Is there a gap in a weighted Fredkin chain?

Each site of an infinite chain has the states |u⟩, |d⟩, and H = Σhᵢ, where hᵢ acts on 3 consecutive sites as P₁ + 2P₂ + P₃, with orthogonal projectors on
P₁: |udu⟩ − |uud⟩
P₂: 2|dud⟩ − 3|udd⟩
P₃: |uuu⟩
Bound Δ, the infimum of the positive spectrum over all finite defects and domain walls between zero-energy states.

All bounds are rounded outwards (lower ones down, upper ones up). The percentage width comes from the printed bounds, as does the percentage after “at least”, which is rounded down.

The moves conserve the count N(d). Up to period 3, the repeating pattern on which no term acts is d.

Upper bounds. H maps a finite defect in such patterns only to other shapes and positions of it, and any positive level among these is at least Δ (z is the Bloch phase per step, tried at ±1). A search of hundreds of defects for low levels gave this example:
- …ddd u ddd… only hops, in steps of 1. On it 13H = 26 − 12z − 12z⁻¹. At z = 1 this is 2/13.

On 4 sites, h₁+h₂ splits the strings on which it acts into connected classes:
uuuu: 2
uuud uudu uduu: [[3,−1,0], [−1,2,−1], [0,−1,1]]/2, characteristic polynomial (x − 1)(4x² − 8x + 1), eigenvalues (2 − √3)/2, 1, (2 + √3)/2
uudd udud: [[49,−37], [−37,29]]/26, characteristic polynomial 13x² − 39x + 1, eigenvalues (39 − √1469)/26, (39 + √1469)/26
uddu duud dudu: [[36,0,−24], [0,13,−13], [−24,−13,29]]/26, characteristic polynomial x(13x² − 39x + 22), eigenvalues 0, (39 − √377)/26, (39 + √377)/26
uddd dudd ddud: [[18,−12,0], [−12,26,−12], [0,−12,8]]/13, eigenvalues 0, 14/13, 38/13
duuu: 1

On 5 sites, h₁+h₂+h₃ has these lowest classes:
uuuud uuudu uuduu uduuu: [[5,−1,0,0], [−1,4,−1,0], [0,−1,2,−1], [0,0,−1,3]]/2, characteristic polynomial (x − 2)(2x³ − 10x² + 14x − 5), eigenvalues 0.548, 1.60, 2, 2.85
uuudd uudud uuddu uduud ududu: [[75,−37,0,0,0], [−37,42,0,−13,0], [0,0,49,0,−37], [0,−13,0,26,−13], [0,0,−37,−13,42]]/26, characteristic polynomial 2704x⁵ − 24336x⁴ + 72748x³ − 81172x² + 29569x − 1917, eigenvalues 0.0820, 0.527, 1.32, 3.23, …
uuddd ududd uddud duudd dudud: [[49,−37,0,0,0], [−37,65,−24,0,0], [0,−24,52,0,−24], [0,0,0,49,−37], [0,0,−24,−37,45]]/26, eigenvalues 0.0209, 0.622, 1.95, 3.37, …
udduu duuud duudu duduu: [[36,0,0,−24], [0,39,−13,0], [0,−13,26,−13], [−24,0,−13,29]]/26, characteristic polynomial 52x⁴ − 260x³ + 413x² − 215x + 18, eigenvalues 0.103, 0.828, 1.77, 2.30
udddu duddu dduud ddudu: [[36,−24,0,0], [−24,52,0,−24], [0,0,13,−13], [0,−24,−13,29]]/26, characteristic polynomial x(169x³ − 845x² + 1156x − 428), eigenvalues 0, 0.607, 1.39, 3.00

Lower bounds. Let εₘ be the least nonzero level of m consecutive terms with open ends. Terms more than 2 apart commute, so their products are ≥ 0, and ‖h‖ ≤ 2. Squaring the block and adding its translates, as Knabe did, then gives Δ ≥ (mεₘ − 2² × 2)/(m − 2), which no length below makes positive. More flexibly, a semidefinite program makes Σᵢⱼhᵢhⱼ/(m − |i − j|) − γΣhᵢ/m + Y⊗1 − 1⊗Y ≥ 0 on the block, where Y acts on the excited states of m − 1 terms, within each class of strings that they connect. Over all translates Y cancels and only distant products are missing, so H² ≥ γH and Δ ≥ γ.
m | largest matrix | εₘ ≥ | in the class of | unknowns in Y | γ | seconds
3 | 5 | 0.0209 | uuddd | 17 | fails (≈ −0.80) | 0.02
4 | 9 | 0.0187 | uudddd | 65 | 0.0322 | 0.06
5 | 14 | 0.0177 | uuddddd | 219 | 0.153846 | 0.09
6 | 28 | 0.0173 | uudddddd | – | not run | 0.02
7 | 48 | 0.0171 | uuddddddd | – | not run | 0.03
8 | 90 | 0.0170 | uudddddddd | – | not run | 0.08
9 | 165 | 0.0169 | uuddddddddd | – | not run | 0.2

What mattered at m = 5. Each version of that inequality is limited by a worst block state (uncertified), whose products at distance 0, 1, … add up to about the best γ, in units of its energy. With Y = 0 it has 1, 6, 18, 36, 39% of its energy on successive terms, whereas Y forces equal shares.
version | % of its energy in the leading parts of h | products by distance | γ
Y = 0 | P₂: 62, P₁: 38 | 1.624, −1.104, −0.929, 0.006, 0.001 | none
no products beyond distance 2 | P₂: 70, P₁: 24, P₃: 6 | 1.705, −0.780, −1.140 | none
full | P₂: 100 | 2.000, −1.846, ≈0, ≈0, ≈0 | 0.153846

So 0.153846 ≤ Δ ≤ 2/13, a width of under 0.001% of the upper bound. The level ε₉ ≤ 0.0170, with ≈0, ≈0, <1, <1, 1, 3, 13, 59, 24% of its energy on successive terms, lies at least 88% below Δ: the ends put it inside the bulk gap.